A ladder of bounds on the lowest ¹A₁′, ³E′ and ¹E′ levels of two electrons on charges 1, 3/2, 3/2 and 3/2 (centred triangle, R = 1.5 bohr)

Two electrons move in the continuum around fixed point charges: X(2), X(3) and X(4) form an equilateral triangle, at a distance R from X(1) at its centre, where R = 1.5. In atomic units Ĥ = h₁ + h₂ + 1/r₁₂, with h = −∇²/2 − 1/r_X(1) − (3/2)/r_X(2) − (3/2)/r_X(3) − (3/2)/r_X(4). Energies omit the Coulomb energy among the centres, 3·(3/2)/1.5 + 3·(9/4)/2.598 ≈ 5.598. The point group is D3h, with X(1) at (0, 0, 0), X(2) at (1.50, 0, 0), X(3) at (−0.75, 1.30, 0) and X(4) at (−0.75, −1.30, 0). In each of the sectors ¹A₁′ (totally symmetric), ³E′ (transforming like x) and ¹E′, the levels are E₀ ≤ E₁ ≤ …, with each multiplet counted once. Enclose E₀.

Bounds are rounded outwards (lower ones and ρ down, upper ones up). Percentage gaps come from the printed numbers.

The simplest bound unites the centres. With the hydrogen-like g_A = −∇²/2 − 5.5/r_A, h = (2/11)g_X(1) + (3/11)g_X(2) + (3/11)g_X(3) + (3/11)g_X(4), so dropping the repulsion and filling each g's shells gives at least −30.25 for singlets (1s²) and −18.90625 for triplets (1s 2s). The states of h below −0.73 are counted by the eigenvalues above 1 of its Birman–Schwinger kernel. Expanding that in 1540 Sturmians, with a bound on the rest, shows that eigenvalue number 29 is at most 0.977, so there are only 28: 6×a₁′ + 6×e′ + 3×a₂″ + 3×e″ + a₂′. Gaussian orbitals |i⟩ approximate those, and 2×a₁′ + e′ + e″ more allow for correlation. Bounds on their residuals prove h ≥ Σ eᵢ|i⟩⟨i| − 0.73(1 − P), where P projects on all 34. These are the main ones used below, with their radius about the centre of charge, their mean inverse distance from each kind of centre (which shows where they sit) and their e:

orbital | √⟨r²⟩ | ⟨1/r_X(1)⟩ | ⟨1/r_X(2)⟩ | e
1a₁′ | 1.26 | 1.18 | 0.73 | −3.483
1e′ | 1.70 | 0.69 | 0.83 | −2.808
2a₁′ | 1.93 | 1.00 | 0.67 | −2.009
2e′ | 2.2 | 0.54 | 0.52 | −1.660
3a₁′ | 2.7 | 0.45 | 0.45 | −1.460
3e′ | 3.3 | 0.40 | 0.38 | −1.275

¹A₁′ has 8·9/2 (a₁′⊗a₁′) + 7·8/2 (e′⊗e′) + 3·4/2 (a₂″⊗a₂″) + 4·5/2 (e″⊗e″) + 1·2/2 (a₂′⊗a₂′) = 81 configurations. ³E′ has 8·7 (a₁′⊗e′) + 7·6/2 (e′⊗e′) + 7·1 (e′⊗a₂′) + 3·4 (a₂″⊗e″) + 4·3/2 (e″⊗e″) = 102 configurations. ¹E′ has 8·7 (a₁′⊗e′) + 7·8/2 (e′⊗e′) + 7·1 (e′⊗a₂′) + 3·4 (a₂″⊗e″) + 4·5/2 (e″⊗e″) = 113 configurations. Without repulsion a configuration has its bare energy, the sum of its e. A state with an electron outside P is only known to lie above −3.483 − 0.73 = −4.213, a ceiling on every bound from these orbitals. Bazley's projection restores part of the repulsion: by Cauchy–Schwarz, 1/r₁₂ is at least the operator that is (Q r₁₂ Q)⁻¹ on a set Q of configurations and 0 elsewhere, so that replacement lowers every level.

Alone in Q, a configuration is lifted by 1/⟨r₁₂⟩, which is less than its true ⟨1/r₁₂⟩, while the others stay at their bare energies. The lowest few are:

sector | configuration | bare | ⟨r₁₂⟩ | bare + 1/⟨r₁₂⟩ | ⟨1/r₁₂⟩
¹A₁′ | (1a₁′)² | −3.483 − 3.483 = −6.966 | 1.635 | −6.35 | 0.799
¹A₁′ | (1e′)² | −2.808 − 2.808 = −5.616 | 1.826 | −5.07 | 0.845
¹A₁′ | 1a₁′ 2a₁′ | −3.483 − 2.009 = −5.492 | 2.012 | −4.99 | 0.776
¹A₁′ | 1a₁′ 3a₁′ | −3.483 − 1.460 = −4.943 | 2.772 | −4.58 | 0.450
³E′ | 1a₁′ 1e′ | −3.483 − 2.808 = −6.291 | 2.270 | −5.85 | 0.498
³E′ | 1a₁′ 2e′ | −3.483 − 1.660 = −5.143 | 2.423 | −4.73 | 0.480
³E′ | 1e′ 2a₁′ | −2.808 − 2.009 = −4.817 | 2.592 | −4.43 | 0.476
³E′ | 1a₁′ 3e′ | −3.483 − 1.275 = −4.758 | 3.349 | −4.46 | 0.356
¹E′ | 1a₁′ 1e′ | −3.483 − 2.808 = −6.291 | 1.641 | −5.68 | 0.811
¹E′ | (1e′)² | −2.808 − 2.808 = −5.616 | 2.193 | −5.16 | 0.639
¹E′ | 1a₁′ 2e′ | −3.483 − 1.660 = −5.143 | 2.348 | −4.72 | 0.554
¹E′ | 1e′ 2a₁′ | −2.808 − 2.009 = −4.817 | 2.083 | −4.34 | 0.673

With Q made of all configurations of the lowest orbitals (29 s in all), each sector's first two levels are bounded as follows:

orbitals | size of Q in ¹A₁′ | E₀ ≥ | E₁ ≥ | size of Q in ³E′ | E₀ ≥ | E₁ ≥ | size of Q in ¹E′ | E₀ ≥ | E₁ ≥
1 | 1 | −6.355 | −5.616 | 0 | −6.291 | −5.143 | 0 | −6.291 | −5.616
3 | 2 | −6.331 | −5.492 | 1 | −5.851 | −5.143 | 2 | −5.678 | −5.143
4 | 4 | −6.308 | −5.058 | 2 | −5.836 | −5.143 | 3 | −5.678 | −5.143
5 | 5 | −6.305 | −5.057 | 2 | −5.836 | −5.143 | 3 | −5.678 | −5.143
8 | 10 | −6.301 | −5.050 | 7 | −5.832 | −4.758 | 9 | −5.668 | −5.079
13 | 18 | −6.297 | −5.034 | 16 | −5.826 | −4.724 | 20 | −5.655 | −5.067
18 | 30 | −6.294 | −5.030 | 32 | −5.825 | −4.715 | 37 | −5.653 | −5.065
28 | 55 | −6.292 | −5.025 | 69 | −5.823 | −4.712 | 78 | −5.648 | −5.060
31 | 69 | −6.287 | −5.013 | 89 | −5.821 | −4.707 | 99 | −5.644 | −5.055
34 | 81 | −6.282 | −5.007 | 102 | −5.820 | −4.705 | 113 | −5.641 | −5.052

For a normalized ψ of K symmetrized correlated Gaussians, λ = ⟨Ĥ⟩ is an upper bound and r = (Ĥ − λ)ψ is the residual. If λ < ρ ≤ E₁, then (Ĥ − E₀)(Ĥ − ρ) ≥ 0, which gives Temple's E₀ ≥ λ − ‖r‖²/(ρ − λ). Even with half its kinetic energy, h is certified to stay above −4.7. So with T the electrons' kinetic energy and any s > 0, Ĥ + c ≥ (T + s)/2 for c = 9.4 + s/2. Dividing the product by Ĥ + c discounts the residual's short wavelengths, and gives the weighted bound E₀ ≥ λ − μ(ρ + c)/(ρ − λ) for a certified μ ≥ 2⟨r|(T + s)⁻¹|r⟩. Both norms are rounded up far enough to cover the rounding of λ.

¹A₁′ has ρ = −5.007, s = 2 and c = 10.4:

K | λ | ‖r‖² | μ | Temple's bound | weighted bound | seconds
2 | −6.163 | 2.45 | 0.179 | −8.29 | −6.999 | 0.2
4 | −6.225 | 1.66 | 0.0609 | −7.59 | −6.495 | 0.4
8 | −6.2461 | 0.988 | 0.0192 | −7.044 | −6.3297 | 0.8
16 | −6.2534 | 0.600 | 0.00380 | −6.735 | −6.2699 | 2.2
32 | −6.25478 | 0.230 | 0.000550 | −6.440 | −6.25716 | 5.9
64 | −6.254977 | 0.105 | 5.69×10⁻⁵ | −6.3392 | −6.255223 | 19
128 | −6.2549973 | 0.0454 | 5.27×10⁻⁶ | −6.2914 | −6.2550201 | 68

In the last row ρ − λ = 1.2479973, so the weighted bound subtracts 5.27×10⁻⁶·5.393/1.2479973 ≤ 0.0000228.

³E′ has ρ = −4.705, s = 2 and c = 10.4:

K | λ | ‖r‖² | μ | Temple's bound | weighted bound | seconds
2 | −5.685 | 2.82 | 0.198 | −8.57 | −6.836 | 0.1
4 | −5.768 | 2.38 | 0.0794 | −8.01 | −6.194 | 0.3
8 | −5.796 | 1.37 | 0.0242 | −7.06 | −5.923 | 0.7
16 | −5.8049 | 0.850 | 0.00629 | −6.578 | −5.8375 | 1.5
32 | −5.80737 | 0.425 | 0.000929 | −6.193 | −5.81217 | 4.3
64 | −5.807718 | 0.168 | 0.000122 | −5.961 | −5.808349 | 14
128 | −5.8077579 | 0.0600 | 1.31×10⁻⁵ | −5.8622 | −5.8078256 | 55

In the last row ρ − λ = 1.1027579, so the weighted bound subtracts 1.31×10⁻⁵·5.695/1.1027579 ≤ 0.0000677.

¹E′ has ρ = −5.052, s = 2 and c = 10.4:

K | λ | ‖r‖² | μ | Temple's bound | weighted bound | seconds
2 | −5.472 | 3.03 | 0.216 | −12.69 | −8.223 | 0.1
4 | −5.541 | 2.32 | 0.105 | −10.29 | −6.690 | 0.3
8 | −5.588 | 1.64 | 0.0390 | −8.65 | −5.978 | 0.6
16 | −5.6019 | 0.891 | 0.0101 | −7.23 | −5.7002 | 1.5
32 | −5.6058 | 0.438 | 0.00163 | −6.397 | −5.6216 | 3.9
64 | −5.60642 | 0.205 | 0.000205 | −5.977 | −5.60840 | 14
128 | −5.606492 | 0.0813 | 2.08×10⁻⁵ | −5.754 | −5.606693 | 53

In the last row ρ − λ = 0.554492, so the weighted bound subtracts 2.08×10⁻⁵·5.348/0.554492 ≤ 0.000201.

Here are the lower bounds together. In brackets is each one's gap to the best upper bound, relative to the ionization energy (the ion's ground energy, from a separate trial function, less this level's upper bound: −3.482 + 6.254 = 2.772 for ¹A₁′, −3.482 + 5.807 = 2.325 for ³E′, −3.482 + 5.606 = 2.124 for ¹E′).

method | ¹A₁′ | ³E′ | ¹E′
united centres | −30.25 (866%) | −18.907 (563%) | −30.25 (1160%)
bare | −6.966 (26%) | −6.291 (21%) | −6.291 (32%)
Bazley, one configuration | −6.355 (3.6%) | −5.851 (1.9%) | −5.682 (3.6%)
Bazley, 34 orbitals | −6.282 (0.97%) | −5.820 (0.53%) | −5.641 (1.6%)
Temple | −6.2914 (1.3%) | −5.8622 (2.3%) | −5.754 (6.9%)
weighted | −6.2550201 (0.00082%) | −5.8078256 (0.0029%) | −5.606693 (0.0095%)
E₀ ∈ | [−6.2550201, −6.2549973] | [−5.8078256, −5.8077579] | [−5.606693, −5.606492]

³E′ − ¹A₁′ is in [0.4471717, 0.4472622], and the first row whose bound on ³E′ proves that order is "Bazley, one configuration". ¹E′ − ¹A₁′ is in [0.6483043, 0.6485281], and the first row whose bound on ¹E′ proves that order is "Bazley, one configuration". Adding at least 5.598 for the centres puts ¹A₁′ above −0.658, at least 1.592 above separated centres with one 1s electron on a charge 3/2 and one 1s electron on another charge 3/2 (−9/8 − 9/8 = −2.25). Adding at least 5.598 for the centres puts ³E′ above −0.210, at least 2.040 above separated centres with one 1s electron on a charge 3/2 and one 1s electron on another charge 3/2. The lowest triplet is ³E′, as the same methods give ³A₂′ ≥ −5.204, ³A₁′ ≥ −5.004, ³A₂″ ≥ −4.993 and at least −4.494 in every other sector. The last trial functions have these means, which are not bounds (Σ runs over the electrons, and equivalent centres are averaged):

state | kinetic energy | r₁₂ | 1/r₁₂ | Σ1/r_X(1) | Σ1/r_X(2)
¹A₁′ | 1.887 | 1.95 | 0.632 | 2.107 | 1.482
³E′ | 2.513 | 2.41 | 0.464 | 1.762 | 1.561
¹E′ | 2.549 | 2.13 | 0.576 | 1.772 | 1.547